A renormalized lower bound for a spin-½ chain with XXZ, ZXX, XYY and YYX terms

Each site n ∈ ℤ has a spin ½, with Pauli matrices Xₙ, Yₙ, Zₙ, and

H = Σₙ [XₙXₙ₊₁Zₙ₊₂ + ZₙXₙ₊₁Xₙ₊₂ − 2 (XₙYₙ₊₁Yₙ₊₂ + YₙYₙ₊₁Xₙ₊₂)].

Bound the ground-state energy per site, e, by consistent marginals that a matrix-product tensor compresses.

Bounds are rounded outwards (lower ones down, upper ones up). Gaps come from the printed numbers.

Take the matrix-product state with A(↑) = [[5, −5], [5, 4]] and A(↓) = [[8, 2], [−2, −1]]. On the entries 11, 12, 22 of a symmetric M, its transfer map M → ΣAMAᵀ is [[89, −18, 29], [9, −17, −22], [29, 44, 17]], with leading eigenvalue 99.21. Contracting with the left and right fixed points [[0.736, −0.007], [−0.007, 0.264]] and [[0.736, 0.007], [0.007, 0.264]] (shown rounded) gives ⟨XₙXₙ₊₁Zₙ₊₂⟩ = −0.3951, ⟨ZₙXₙ₊₁Xₙ₊₂⟩ = −0.3951, ⟨XₙYₙ₊₁Yₙ₊₂⟩ = 0.4523 and ⟨YₙYₙ₊₁Xₙ₊₂⟩ = 0.4523, so e ≤ −2.599. Bond dimension χ = 48 gives e ≤ −2.709. The best product state found has −1.590, which puts the correlation energy at about 1.119. Gaps to −2.709, in brackets below, are fractions of that.

Minimizing the energy over density matrices of a window whose left and right marginals agree gives e ≥ −4.473 on 3 sites (158%), −3.243 on 4 (48%), −2.850 on 5 (13%), −2.845 on 6 (12%) and −2.767 on 7 (5.2%), the last in 3 s.

Beyond six sites, keep only ω = (1⊗W⊗1)ρ(1⊗W⊗1)ᵀ, of side 4χ², where W sends the inner spins to the product of their matrices: ↑↑ → [[0, −45], [45, −9]], ↑↓ → [[50, 15], [32, 6]], ↓↑ → [[50, −32], [−15, 6]], ↓↓ → [[60, 14], [−14, −3]], and so on. If R and L multiply in one more spin's matrix on the right and on the left, the next length's ω′ ⪰ 0 has tr_right ω′ = (1⊗R)ω(1⊗R)ᵀ and tr_left ω′ = (L⊗1)ω(L⊗1)ᵀ. The true state meets all these conditions whatever the tensor, so each entry below is a lower bound on e. A column ends when it stalls, closes the gap or grows costly.

sites | side of ρ | the tensor above | a χ = 3 tensor with energy −2.642 | a χ = 4 tensor with energy −2.671
8 | 256 | −2.759 (4.5%), 0.3 s | −2.750 (3.7%), 0.9 s | −2.736 (2.4%), 4 s
12 | 4096 | −2.756 (4.2%), 0.4 s | −2.744 (3.1%), 2 s | −2.725 (1.4%), 14 s
16 | 65536 | −2.756 (4.2%), 0.6 s | −2.744 (3.1%), 2 s | −2.724 (1.3%), 24 s
24 | 2²⁴ | not run | not run | −2.724 (1.3%), 64 s

Compression leaves a gap of 0.015 at best in this table, 3.9 times smaller than the 0.058 of seven full sites. A random χ = 2 tensor gives −2.841 (12%) on 12 sites. Altogether −2.724 ≤ e ≤ −2.709. The lower bound comes from the table's entry for 24 sites and χ = 4, and the upper from the state with χ = 48, by separate certificates that are not printed.

uncertified mean | optimum on 24 sites, χ = 4 | a trial state of large χ
XₙXₙ₊₁Zₙ₊₂ | −0.4002 | −0.4070
ZₙXₙ₊₁Xₙ₊₂ | −0.4002 | −0.4070
XₙYₙ₊₁Yₙ₊₂ | 0.4807 | 0.4739
YₙYₙ₊₁Xₙ₊₂ | 0.4807 | 0.4739